Bounds on the spread of a π₃ hole in allopurinol

Allopurinol, C₅H₄N₄O, has the SMILES O=c1[nH]cnc2[nH]ncc12, whose order numbers its heavy atoms. It is held planar, with these (y, z) in Å: O1 (−2.17, −1.61), C2 (−1.06, −1.09), N3 (0.12, −1.90), C4 (1.40, −1.44), N5 (1.75, −0.19), C6 (0.67, 0.65), N7 (0.71, 2.00), N8 (−0.54, 2.56), C9 (−1.38, 1.54), C10 (−0.69, 0.30). Hydrogens lie on the outer bisectors, with N–H = 1.01 Å and C–H = 1.09 Å. Ĥ is the Coulomb Hamiltonian of 8 of its 12 valence π electrons (62 electrons in all are frozen) in 8 orbitals: π₃² π₄² π₅² π₆² of Hartree–Fock (RHF) in 6-31G, and the 4 virtual π combinations closest to the STO-3G space. Its rounded integrals define a finite-basis problem, not the continuum one. Energies are in eV, with totals counted from E(RHF) = −484.090 Eh. The Fock levels are π₃ −14.65 (30% on O1), π₄ −12.15 (34% on N3), π₅ −10.79 (36% on N7), π₆ −9.27 (24% on N8), π₇ 4.17 (40% on C4), π₈ 4.96 (39% on C2), π₉ 7.22 (28% on C9) and π₁₀ 10.83 (28% on C10). Percentages are uncertified weights of orbitals on atoms and, below, of vectors in excitations i → a of the RHF determinant (only the largest are listed).

ψ is the lowest of 1764 ¹A′ states (in Cs). An electron is suddenly removed from π₃. Bound the probability F(t) that the ion is left less than t above ψ, from k Lanczos steps on the normalized hole state. Their diagonal and off-diagonal elements a_k and b_k are fixed by its first 2k energy moments (ψ comes from an untimed, verified diagonalization). Bounds are rounded outwards. Widths are taken from the printed bounds; other table entries, intermediate steps and diagnostics use unrounded values.

The π₃ spin orbital has occupation 0.9831, and its hole spreads over 2352 ²A″ states with mean a₁ = 15.098, against Koopmans' 14.65. The variance, b₁² = 3.421², is 19% π₄ π₆ → π₈, 7.8% π₃ π₆ → π₈ and 7.7% π₃ π₅ → π₈. By Cantelli, F(11) ≤ 3.421²/(3.421² + 4.098²) ≈ 0.411 and F(23) ≥ 7.902²/(3.421² + 7.902²) ≈ 0.842.

With a₂ = 22.601 and b₂ = 5.209, the orthonormal polynomials at t = 17 are p₁ = 1.902/3.421 = 0.5560 and p₂ = (−5.601×0.5560 − 3.421)/5.209 = −1.2546. So a line at 17 can hold at most 1/(1 + 0.5560² + 1.2546²) ≈ 0.347. It does so when the Lanczos matrix is extended to 3×3 with the diagonal element 17 − 5.209×0.5560/(−1.2546) ≈ 19.3, which gives the rounded weights 0.5998 at 12.9, 0.3469 at 17 and 0.0533 at 27.1. By the Chebyshev–Markov–Stieltjes inequalities, its weight below t, without and with that line, encloses the true one: F(17) is in [0.599, 0.947]. No gap is needed.

The chain goes on with (a, b) = (28.5, 9.9), (37.9, 13.9), …, and 32 steps take 130 ms. The table bounds F(t), and its last row the most that any cell of a fine partition of the energy axis can hold:
t | k = 1 | k = 2 | k = 4 | k = 8 | k = 16 | k = 32
11 | [0, 0.411] | [0, 0.155] | [0, 0.031] | [0, 0.013] | [0, 0.007] | [0.001, 0.003]
13 | [0, 0.727] | [0, 0.625] | [0, 0.514] | [0, 0.455] | [0.002, 0.242] | [0.009, 0.012]
14 | [0, 0.907] | [0.002, 0.897] | [0.168, 0.830] | [0.299, 0.800] | [0.572, 0.764] | [0.739, 0.742]
15 | [0, 1] | [0.200, 0.926] | [0.523, 0.852] | [0.609, 0.819] | [0.712, 0.774] | [0.740, 0.745]
16 | [0.064, 1] | [0.449, 0.938] | [0.645, 0.874] | [0.693, 0.840] | [0.734, 0.795] | [0.741, 0.774]
17 | [0.235, 1] | [0.599, 0.947] | [0.699, 0.901] | [0.728, 0.870] | [0.744, 0.840] | [0.761, 0.817]
19 | [0.565, 1] | [0.739, 0.968] | [0.756, 0.956] | [0.773, 0.942] | [0.805, 0.921] | [0.826, 0.902]
23 | [0.842, 1] | [0.847, 1] | [0.884, 0.993] | [0.907, 0.983] | [0.926, 0.971] | [0.937, 0.963]
any one line | ≤ 1 | ≤ 0.90 | ≤ 0.81 | ≤ 0.76 | ≤ 0.74 | ≤ 0.74

Diagonalization (uncertified) finds the main lines 0.73 at 13.40 (69% π₃ hole), 0.029 at 16.56 (27% π₆² → π₉), 0.027 at 18.10 (14% π₄ π₆ → π₇) and 0.025 at 19.75 (15% π₄² → π₇). The widest interval left, at t = 19, is 0.75 eV from the line at 19.75. By k = 32, at least 26% of the π₃ hole is provably outside its strongest line.

For each hole, the same bounds on F at a window's two ends bound the weight in it:
hole | occupation | a₁ | b₁ | k | heaviest Ritz line | window | weight in it
π₃ | 0.983 | 15.10 | 3.42 | 32 | 0.731 at 13.40 | 11 to 15 | [0.738, 0.743]
π₄ | 0.982 | 12.49 | 3.01 | 32 | 0.871 at 11.57 | 10 to 14 | [0.886, 0.890]
π₅ | 0.982 | 11.20 | 2.71 | 32 | 0.915 at 10.51 | 9 to 13 | [0.927, 0.929]
π₆ | 0.968 | 9.92 | 3.20 | 32 | 0.917 at 9.10 | 7 to 11 | [0.925, 0.926]